Bounds from concavity in the Hubbard model with correlated hopping on the ladder with unequal legs at n = 1

Spin-½ electrons move on an infinite one-dimensional lattice with sites A and B in each cell. Each cell's bonds, with the far end's cell offset in brackets, are of three types:
  α (one leg): A–A(1), with t = 1, κ = 0.6
  β (the other leg): B–B(1), with t = 0.3, κ = 0.18
  γ (rungs): A–B, with t = 1, κ = 0.6
Each site has three bonds.

  H = Σ_bonds [−t T_ij + κ(X_ij + X_ji)] + Σ_sites U d_i,

with T_ij = Σ_σ (c†_iσ c_jσ + h.c.), n_i = n_i↑ + n_i↓, d_i = n_i↑ n_i↓ and X_ij = Σ_σ (c†_iσ c_jσ + h.c.) n_i,−σ. Here U = 4. There is n = 1 electron per site, and e is the ground-state energy per site. Let x = 0.3 be the hopping on the β bonds. What do energy bounds at other values of x prove about w = ⟨∂H/∂x⟩ per site, in any ground state at x = 0.3?

Bounds on e and w are rounded outwards (lower ones down, upper ones up). Gaps come from the printed numbers.

Here w = −0.5⟨T_ij on β bonds⟩, averaged over equivalent terms. The ground state at x = 0.3 is a trial state at any other x, so e(x) ≤ e(0.3) + (x − 0.3)w. A lower bound at a larger x therefore limits w from below, and one at a smaller x from above.

Lower bounds come from Anderson's argument. In a symmetry-averaged state equivalent terms have equal means, so one cell of H − μ Σ n_i has the same mean as any cluster operator h with the same total coefficient for each type of term. That mean is at least the lowest level of h over all particle numbers. The coefficients are optimized on the sites A0 B0 A1 B1, and then on A0 B0 A1 B1 A2 B2 A3 B3, there with T_ij and S_i·S_j allowed on further pairs (S_i the spin at i), in 13 s a point. Sites are named by position, so B1 is site B of cell 1. Upper bounds are from matrix-product states of bond dimension up to 56. The gap between the two is given relative to the energy that the upper bound gains over uncorrelated sites, filled at random so as to minimize just the on-site terms. These have energy 0.

At x = 0.3, with sites numbered from 1 as listed, the coefficients on four sites, at μ = 1.85, round to
  h = −T_13 − 0.3 T_24 − (T_12 + T_34)/2 + 1.2(X_13 + X_31)/2 + 0.36(X_24 + X_42)/2 + 0.6(X_12 + X_34)/2 + 0.6(X_21 + X_43)/2 + 4(d_1 + d_3)/2 + 4(d_2 + d_4)/2 − 1.85(n_1 + n_3)/2 − 1.85(n_2 + n_4)/2.
With 0, 1, 2, … electrons the lowest levels are about 0.00, −2.19, −3.55, −4.054, −4.056, −3.03, −2.01, −0.73, 0.60. The proved minimum gives e ≥ [−4.0562 + 1.85 × 2]/2 = −0.1781.

At x = 0.6, the coefficients on four sites, at μ = 1.75, round to
  h = −T_13 − 0.6 T_24 − (T_12 + T_34)/2 + 1.2(X_13 + X_31)/2 + 0.36(X_24 + X_42)/2 + 0.6(X_12 + X_34)/2 + 0.6(X_21 + X_43)/2 + 4(d_1 + d_3)/2 + 4(d_2 + d_4)/2 − 1.75(n_1 + n_3)/2 − 1.75(n_2 + n_4)/2.
The levels are about 0.00, −2.21, −3.72, −4.125, −4.124, −2.98, −1.73, −0.39, 1.00. The proved minimum gives e ≥ [−4.1252 + 1.75 × 2]/2 = −0.3126. A separate certificate, not shown, has less rounded coefficients, and its own minimum over all particle numbers gives −0.3124.

The table's other lower bounds, including all those on 8 sites, come from separate certificates that are not shown. Unless stated otherwise, what follows uses the better lower bound in each row.
x | lower bound, 4 sites | lower bound, 8 sites | upper bound | gap
0 | −0.2107 | −0.1257 | – | –
0.075 | −0.1869 | −0.1166 | – | –
0.15 | −0.1729 | −0.1107 | −0.1084 | 2.1%
0.225 | −0.1697 | −0.1084 | – | –
0.3 | −0.1781 | −0.1093 | −0.1066 | 2.5%
0.45 | −0.2283 | −0.1238 | – | –
0.6 | −0.3124 | −0.1583 | −0.1470 | 7.7%
0.9 | −0.5358 | −0.2787 | – | –
1.2 | −0.7946 | −0.4407 | – | –

The chords from x = 0.3 are:
  to 0: w ≤ (−0.1066 + 0.1257)/0.3 ≤ 0.064
  to 0.075: w ≤ (−0.1066 + 0.1166)/0.225 ≤ 0.045
  to 0.15: w ≤ (−0.1066 + 0.1107)/0.15 ≤ 0.028
  to 0.225: w ≤ (−0.1066 + 0.1084)/0.075 ≤ 0.024
  to 0.45: w ≥ (−0.1238 + 0.1066)/0.15 ≥ −0.115
  to 0.6: w ≥ (−0.1583 + 0.1066)/0.3 ≥ −0.173
  to 0.9: w ≥ (−0.2787 + 0.1066)/0.6 ≥ −0.287
  to 1.2: w ≥ (−0.4407 + 0.1066)/0.9 ≥ −0.372
So −0.115 ≤ w ≤ 0.024, from x = 0.45 and 0.225. The trial state has −0.030 (uncertified). With four sites the range is −0.686 to 0.347.

At x = 0.15 the best chords go to 0.225 and 0.075: w ≥ (−0.1084 + 0.1084)/0.075 ≥ 0.000 and w ≤ (−0.1084 + 0.1166)/0.075 ≤ 0.110, against 0.051 in the trial state.
At x = 0.6 the best chords go to 0.9 and 0.45: w ≥ (−0.2787 + 0.1470)/0.3 ≥ −0.439 and w ≤ (−0.1470 + 0.1238)/0.15 ≤ −0.154, against −0.242 in the trial state.
Thus w falls by at least 0.154 from x = 0.15 to 0.6. Concavity also fills in the table: e(0.375) is at least the average of −0.1093 and −0.1238, so at least −0.1166, and at most −0.1066 + 0.075 × (0.024) ≤ −0.1048.